Weighted clusters for a compass-type model on a partly bond-decorated Cairo pentagonal lattice, K = (1, 1, 1)

Spins 1/2 with Pauli matrices σ = (X, Y, Z) sit on the infinite Cairo pentagonal lattice with an extra site on each bond of one kind. Its 2D cell has eight sites (A1, A2, B1 to B4, C1, C2), and B3(1,0) is B3 shifted by (1,0) cells. Each cell's twelve bonds form three symmetry classes:
class 1, K₁ = 1: x-bonds A1–B2, A2–B4; y-bonds A1–B3(1,0), A2–B1 (original bonds, making three-site paths)
class 2, K₂ = 1: x-bonds A1–B1, A2–B3; y-bonds A1–B4(1,−1), A2–B2(0,1) (original bonds, making three-site paths)
class 3, K₃ = 1: x-bonds B2–C2, B4–C1(−1,0); y-bonds B1–C1, B3–C2 (making three-site paths)
H = Σ K σᵞᵢσᵞⱼ counts each bond once. Here γ is the bond's own axis. Bound the ground-state energy per site, e.

Bounds are rounded outwards (lower ones down, upper ones up), and a tiny safety margin can shift even round values. Gaps and percentages come from the printed numbers.

Let k₁, k₂, k₃ be the means of ⟨σᵞσᵞ⟩ over each class. Then e = 0.5 k₁ + 0.5 k₂ + 0.5 k₃. A symmetry that permutes the bonds' axes permutes X, Y and Z with them, by a rotation that includes time reversal if the permutation is odd. A site's half of its bonds splits by axis into anticommuting sums, with norms (1, 1) at A1, (0.5, 1) at B1 and (0.5, 0.5) at C1. Their squares add, so e ≥ −(1/4)√(1² + 1²) − (1/2)√(0.5² + 1²) − (1/4)√(0.5² + 0.5²) ≥ −1.0894.

Any state bounds e from above. These repeat a unit along the given cell vectors, perhaps with commuting or disjoint gates on top, so that interval arithmetic can evaluate them on the infinite lattice.
optimized unit | repeated by | e ≤
eight unentangled spins | (1,0) (0,1) | −0.7905
eight spins with 12 commuting gates exp(−iθSᶻSᶻ), one a bond, in local axes | (1,0) (0,1) | −0.8817
one 16-site cluster | (1,0) (0,2) | −0.8810
one 16-site cluster joined by four 4-site gates | (1,1) (1,−1) | −0.8950

For Anderson's cluster bound, spread one cell's total couplings, 4 for k₁, 4 for k₂ and 4 for k₃, over the matching terms in a cluster, to make an operator W. Averaged over its symmetry copies, ⟨W⟩ = 8e in the ground state, so e ≥ λ/8 for its lowest eigenvalue λ. The weights can be tuned, and other terms added with weights that cancel over equivalent places, since neither changes that average. These are four of 34 clusters tried with tuned weights, each the best trade-off of bound and simplicity in its size range, except IV, picked as a weaker contrast:
I, B1 with its three neighbours and two further sites: B1, C1, A2, A1, B4(1,0), B4
II, a class-2 bond with its five neighbours and one further site: A1, B1, C1, B2, B3(1,0), A2, B4(1,−1), B4(1,0)
III, B1 with its three neighbours and seven further sites: B1, C1, A2, A1, B4(1,0), B2(0,1), B3, B2, B3(1,0), B4, C2
IV, C1 with its two neighbours and eight further sites: C1, B1, B4(1,0), A1, A1(0,1), A2, A2(1,0), B2(0,1), B3(1,0), B3, B2(1,1)

The table has certified lower bounds on e, with the number of free weights in brackets. The gap is from a row's best bound to the best trial state's energy, relative to that energy's magnitude, 0.8950.
cluster | sites | bonds by class | equal weights | tuned weights | added pair terms | added four-site terms | gap | seconds
I | 6 | 2+1+2 | −1.0851 | −1.0001 (2) | −1.0001 (8) | none free | 12% | 0.2
II | 8 | 3+2+2 | −1.0200 | −0.9757 (4) | −0.9509 (27) | not run | 6.2% | 0.6
III | 11 | 4+3+4 | −0.9941 | −0.9564 (8) | −0.9367 (82) | not run | 4.7% | 17
IV | 11 | 4+6+2 | −0.9873 | −0.9708 (3) | −0.9708 (19) | not run | 8.5% | 1
On III, tuned weights close 38% of the gap from −0.9941 and added pair terms 20%.

Number the sites of III from 1 to 11. Each row's terms share its weight evenly.
for | terms | equal weight | mean in a ground state of that W | tuned weight
k₁ | 1–3 | 1 | −0.484 | 1.9
k₁ | 3–10 | 1 | −0.739 | 0.7
k₁ | 4–8 | 1 | −0.845 | 0.4
k₁ | 4–9 | 1 | −0.497 | 1
k₂ | 1–4 | 4/3 | −0.694 | 2.5
k₂ | 3–6 | 4/3 | −0.636 | 0.4
k₂ | 3–7 | 4/3 | −0.692 | 1.1
k₃ | 1–2 | 1 | −0.497 | 2.3
k₃ | 2–5 | 1 | −0.845 | 1.2
k₃ | 7–11 | 1 | −0.482 | 0.5
k₃ | 8–11 | 1 | −0.867 | 0
Equal weights let k₃ be −0.867 on 8–11 but −0.482 on the equivalent 7–11. Tuning gives these two terms the weights 0 and 0.50, and both means become −0.672 in a mixture of the tuned W's lowest states. With these rounded weights, interval Cholesky factorization proves W ≥ −7.6522, so e ≥ −0.9566. The table's −0.9564 comes from a separate certificate, with the weights tuned to seven decimals.

That optimum still tells apart operators that the lattice makes equivalent. Added terms equalize the set below, the best of up to four tried, using three of the 74 further free weights.
added terms | mean beforehand | weight
Y₁Y₆ | 0.596 | 0.27
X₁X₈ | 0.479 | −1.01
X₅X₉ | 0.219 | 0
X₇X₁₀ | 0.686 | 0.74
The eleven earlier weights are now 2.69, 1.5, −0.38, 0.19, 1.53, 0.88, 1.59, 2.15, 1.03, 0.48, 0.34. With this rounding, W ≥ −7.5230, so e ≥ −0.9404, a gain of 0.0162. The table's −0.9367 comes from a separate certificate, with all 82 free weights tuned to seven decimals.

The best lower bound is the table's entry for III with added pair terms, whose certificate isn't printed. So −0.9367 ≤ e ≤ −0.8950, which is 0.1045 to 0.1462 below the unentangled state's −0.7905. Diagonalizing 16 sites with periods (1,1) (1,−1) gives an uncertified −0.9184.
uncertified mean | optimum of cluster III | best trial state | difference × coefficient in e
k₁ | −0.6341 | −0.6209 | 0.0066
k₂ | −0.5611 | −0.5051 | 0.0280
k₃ | −0.6781 | −0.6641 | 0.0070
The last column adds up to 0.0416, which differs from cluster III's gap of 0.0417 owing to rounding.

Retuning cluster III, without added terms, at other values of K₃ gives these bounds, beside its uncertified means:
K₃ | e ≥ | k₁ | k₂ | k₃
0.25 | −0.7150 | −0.63 | −0.65 | −0.59
0.5 | −0.7920 | −0.63 | −0.64 | −0.64
0.75 | −0.8731 | −0.63 | −0.62 | −0.66
1.25 | −1.0409 | −0.64 | −0.59 | −0.68
1.5 | −1.1263 | −0.64 | −0.58 | −0.69
2 | −1.2984 | −0.65 | −0.57 | −0.69
Used as a trial state at another K₃, the original ground state has energy e + (0.5 k₃)(K₃ − 1), which can't be below that row's bound. Since e ≤ −0.8950, K₃ = 2 gives k₃ ≥ (−1.2984 + 0.8950)/0.5 ≥ −0.807 and K₃ = 0.25 gives k₃ ≤ (−0.7150 + 0.8950)/(−0.375) ≤ −0.480.